A local average in the attractive lattice gas on the square-kagome lattice

The infinite square-kagome lattice has sites A to F in each cell (x,y). The bonds are A–B, A–C, A–D, A–F(0,−1), B–C(1,0), B–E, B–F(0,−1), C–D, C–E(−1,0), D–E, D–F, E–F and their translates, where a bare letter means cell 0. Each site holds n = 0 or 1 particles. The Boltzmann weight has a factor (5/3)^(nᵢnⱼ) for each bond and (1/2)^nᵢ for each site. Bound ⟨nᵢ⟩ on site A, averaged over the lattice's symmetries, in any periodic Gibbs state.

Bounds are rounded outwards (lower ones down, upper ones up), and the gaps between them come from the printed numbers.

Averaging over lattice symmetries keeps a state Gibbs. In a Gibbs state any finite set of free sites has Boltzmann probabilities given its boundary (the Dobrushin–Lanford–Ruelle equations), but the boundary's distribution is unknown. So any quantity's average lies between its least and greatest conditional mean, and terms that average to zero by symmetry may be added to it first. The tables give these conditional means, with one boundary state for each distinct row of means, and in each ⟨X⟩ is the wanted average.

Let site 0 = A be free, with the boundary 1 = B, 2 = C, 3 = D, 4 = F(0,−1). Take X = n₀ and Y = (n₁ + n₃)/2. By symmetry ⟨X⟩ = ⟨Y⟩.
boundary | odds 0:1 | X | Y | X + (1/3)(X − Y) | X + (1/4)(X − Y)
0000 | 2:1 | 1/3 | 0 | 0.444 | 0.417
0001 | 6:5 | 5/11 | 0 | 0.606 | 0.568
0010 | 6:5 | 5/11 | 1/2 | 29/66 | 0.443
0011 | 18:25 | 25/43 | 1/2 | 0.609 | 0.602
0101 | 18:25 | 25/43 | 0 | 0.775 | 0.727
0111 | 54:125 | 125/179 | 1/2 | 0.764 | 1071/1432
1010 | 18:25 | 25/43 | 1 | 0.442 | 0.477
1011 | 54:125 | 125/179 | 1 | 0.598 | 0.623
1111 | 162:625 | 625/787 | 1 | 0.726 | 0.743
X + (1/3)(X − Y) is least at 0010, so ⟨X⟩ ≥ 29/66. X + (1/4)(X − Y) is greatest at 0111, so ⟨X⟩ ≤ 1071/1432.

Let sites 0 = A and 1 = C be free, with the boundary 2 = B, 3 = D, 4 = F(0,−1), 5 = B(−1,0), 6 = E(−1,0). Take X = n₀, Y = n₀n₁, V = (n₀n₄ + n₁n₃ + n₁n₅ + n₁n₆ + n₂n₄)/5 and W = n₂. By symmetry ⟨Y⟩ = ⟨V⟩ and ⟨X⟩ = ⟨W⟩.
boundary | odds 00:01:10:11 | X | Y | V | W | X + (4/7)(Y − V) + (1/5)(X − W) | X + (4/21)(Y − V) + (1/12)(X − W)
00000 | 12:6:6:5 | 11/29 | 5/29 | 0 | 0 | 0.554 | 0.444
00001 | 36:30:18:25 | 43/109 | 25/109 | 11/109 | 0 | 0.547 | 0.452
00011 | 108:150:54:125 | 179/437 | 125/437 | 110/437 | 0 | 0.511 | 0.450
00100 | 36:18:30:25 | 55/109 | 25/109 | 11/109 | 0 | 0.679 | 0.571
00101 | 108:90:90:125 | 215/413 | 125/413 | 86/413 | 0 | 0.679 | 0.582
00111 | 324:450:270:625 | 0.5362 | 0.3745 | 0.3649 | 0 | 0.649 | 0.583
01000 | 108:90:90:125 | 215/413 | 125/413 | 43/413 | 0 | 0.738 | 0.602
01001 | 324:450:270:625 | 0.5362 | 0.3745 | 0.2576 | 0 | 0.710 | 0.603
01011 | 972:2250:810:3125 | 0.550 | 0.437 | 0.451 | 0 | 0.652 | 0.593
01100 | 324:270:450:625 | 0.644 | 0.374 | 0.236 | 0 | 0.852 | 0.724
01101 | 972:1350:1350:3125 | 0.6584 | 0.4598 | 0.3950 | 0 | 0.827 | 0.7256
01111 | 2916:6750:4050:15625 | 0.6706 | 0.5325 | 0.5917 | 0 | 0.771 | 0.715
10000 | 36:18:30:25 | 55/109 | 25/109 | 0 | 1 | 0.537 | 0.507
10001 | 108:90:90:125 | 215/413 | 125/413 | 43/413 | 1 | 0.538 | 0.518
10011 | 324:450:270:625 | 0.536249 | 0.374476 | 0.257639 | 1 | 0.51026 | 0.520
10100 | 108:54:150:125 | 275/437 | 125/437 | 0.326 | 1 | 0.532 | 0.591
10101 | 324:270:450:625 | 0.6441 | 0.3745 | 0.4361 | 1 | 0.538 | 0.603
10111 | 972:1350:1350:3125 | 0.6584 | 0.4598 | 0.5950 | 1 | 0.513 | 0.604
11000 | 324:270:450:625 | 0.6441 | 0.3745 | 0.1072 | 1 | 0.726 | 0.665
11001 | 972:1350:1350:3125 | 0.658 | 0.460 | 0.263 | 1 | 0.702 | 0.667
11011 | 2916:6750:4050:15625 | 0.6706 | 0.5325 | 0.4576 | 1 | 0.648 | 0.657
11100 | 972:810:2250:3125 | 0.7510 | 0.4366 | 0.4602 | 1 | 0.688 | 0.7258
11101 | 2916:4050:6750:15625 | 0.7626 | 0.5325 | 0.6207 | 1 | 0.665 | 0.7260
11111 | 8748:20250:20250:78125 | 0.7723 | 0.6134 | 0.8179 | 1 | 0.610 | 0.714
X + (4/7)(Y − V) + (1/5)(X − W) is least at 10011, so ⟨X⟩ ≥ 0.5102. X + (4/21)(Y − V) + (1/12)(X − W) is greatest at 11101, so ⟨X⟩ ≤ 0.7260.

Let sites 0 = B(−1,0), 1 = A and 2 = C be free, with the boundary 3 = A(−1,0), 4 = E(−1,0), 5 = F(−1,−1), 6 = B, 7 = D, 8 = F(0,−1). Take X = (n₀ + n₁)/2, Y = (n₄ + n₇)/2, V = (n₀n₂ + n₁n₂)/2 and W = (n₃n₅ + n₆n₈)/2. By symmetry ⟨X⟩ = ⟨Y⟩ and ⟨V⟩ = ⟨W⟩.
boundary | X | Y | V | W | X + (2/7)(X − Y) + (5/14)(V − W) | X + (1/5)(X − Y) + (1/7)(V − W)
000000 | 109/283 | 0 | 55/283 | 0 | 0.565 | 0.490
000001 | 0.449 | 0 | 0.230 | 0 | 0.659 | 0.572
000010 | 0.465 | 1/2 | 0.295 | 0 | 0.560 | 0.500
000011 | 0.527 | 1/2 | 0.338 | 0 | 0.655 | 0.581
000101 | 0.512 | 0 | 0.265 | 1/2 | 0.574 | 0.581
000111 | 0.58081 | 1/2 | 0.37388 | 1/2 | 0.55886 | 0.579
001001 | 0.5128 | 0 | 0.2669 | 0 | 0.755 | 0.653
001010 | 0.5289 | 1/2 | 0.3406 | 0 | 0.659 | 0.583
001011 | 0.591 | 1/2 | 0.385 | 0 | 0.755 | 0.664
001101 | 0.5758 | 0 | 0.3038 | 1/2 | 0.670 | 0.663
001111 | 0.6448 | 1/2 | 0.4224 | 1/2 | 0.658 | 0.663
010010 | 0.544 | 1 | 0.408 | 0 | 0.559 | 0.511
010011 | 0.60515 | 1 | 0.45763 | 0 | 0.656 | 0.592
010101 | 0.591 | 1/2 | 0.385 | 1/2 | 0.576 | 0.593
010111 | 0.6573 | 1 | 0.4995 | 1/2 | 0.559 | 0.589
011011 | 0.6665 | 1 | 0.5083 | 0 | 0.753 | 0.672
011101 | 0.65343 | 1/2 | 0.43020 | 1/2 | 0.672 | 0.67414
011111 | 0.718 | 1 | 0.551 | 1/2 | 0.656 | 0.669
101101 | 0.6387 | 0 | 0.3425 | 1 | 0.586 | 0.673
101111 | 0.7068 | 1/2 | 0.4693 | 1 | 0.576 | 0.672
111111 | 0.770 | 1 | 0.595 | 1 | 0.560 | 0.666
X + (2/7)(X − Y) + (5/14)(V − W) is least at 000111, so ⟨X⟩ ≥ 0.5588. X + (1/5)(X − Y) + (1/7)(V − W) is greatest at 011101, so ⟨X⟩ ≤ 0.6742.

Using every such identity gives a linear program for the boundary states' probabilities. Each row below adds one set of free sites, which replaces any that it contains. Gaps are relative to |⟨nᵢ⟩|, which is 0.642 at the last row's midpoint.
region added | unknowns | ⟨nᵢ⟩ ≥ | ⟨nᵢ⟩ ≤ | gap | time
each single site | 17 | 0.627 | 0.653 | 4.0% | 0.01 s
A, B | 27 | 0.633 | 0.647 | 2.2% | 0.01 s
A, C | 52 | 0.6390 | 0.6436 | 0.72% | 0.02 s
A, B, D | 52 | 0.6390 | 0.6435 | 0.70% | 0.02 s
B(−1,0), A, C | 56 | 0.6396 | 0.6431 | 0.55% | 0.01 s
A, B, D, E | 42 | 0.6396 | 0.6431 | 0.55% | 0.01 s
A, B, C, D, E | 56 | 0.6404 | 0.6426 | 0.34% | 0.02 s
A, B, D, E, A(1,0), C(1,0) | 64 | 0.64145 | 0.64188 | 0.067% | 0.03 s
A, B, D, E, A(1,0), C(1,0), D(1,0) | 72 | 0.64147 | 0.64183 | 0.056% | 0.06 s
A, B, D, E, A(1,0), B(1,0), C(1,0), D(1,0) | 128 | 0.64149 | 0.64182 | 0.051% | 0.2 s

In row 9, the range is [0.5233, 0.7041] from one region and its own symmetries alone, [0.6405, 0.6423] with identities between single sites and [0.6414, 0.6419] with those between pairs. With the weight (5/3)^(nᵢnⱼ) changed to w^(nᵢnⱼ), row 9 gives [0.4020, 0.4022] at w = 6/5, [0.4599, 0.4600] at w = 4/3, [0.9302, 0.9305] at w = 5/2 and [0.9914, 0.9915] at w = 4.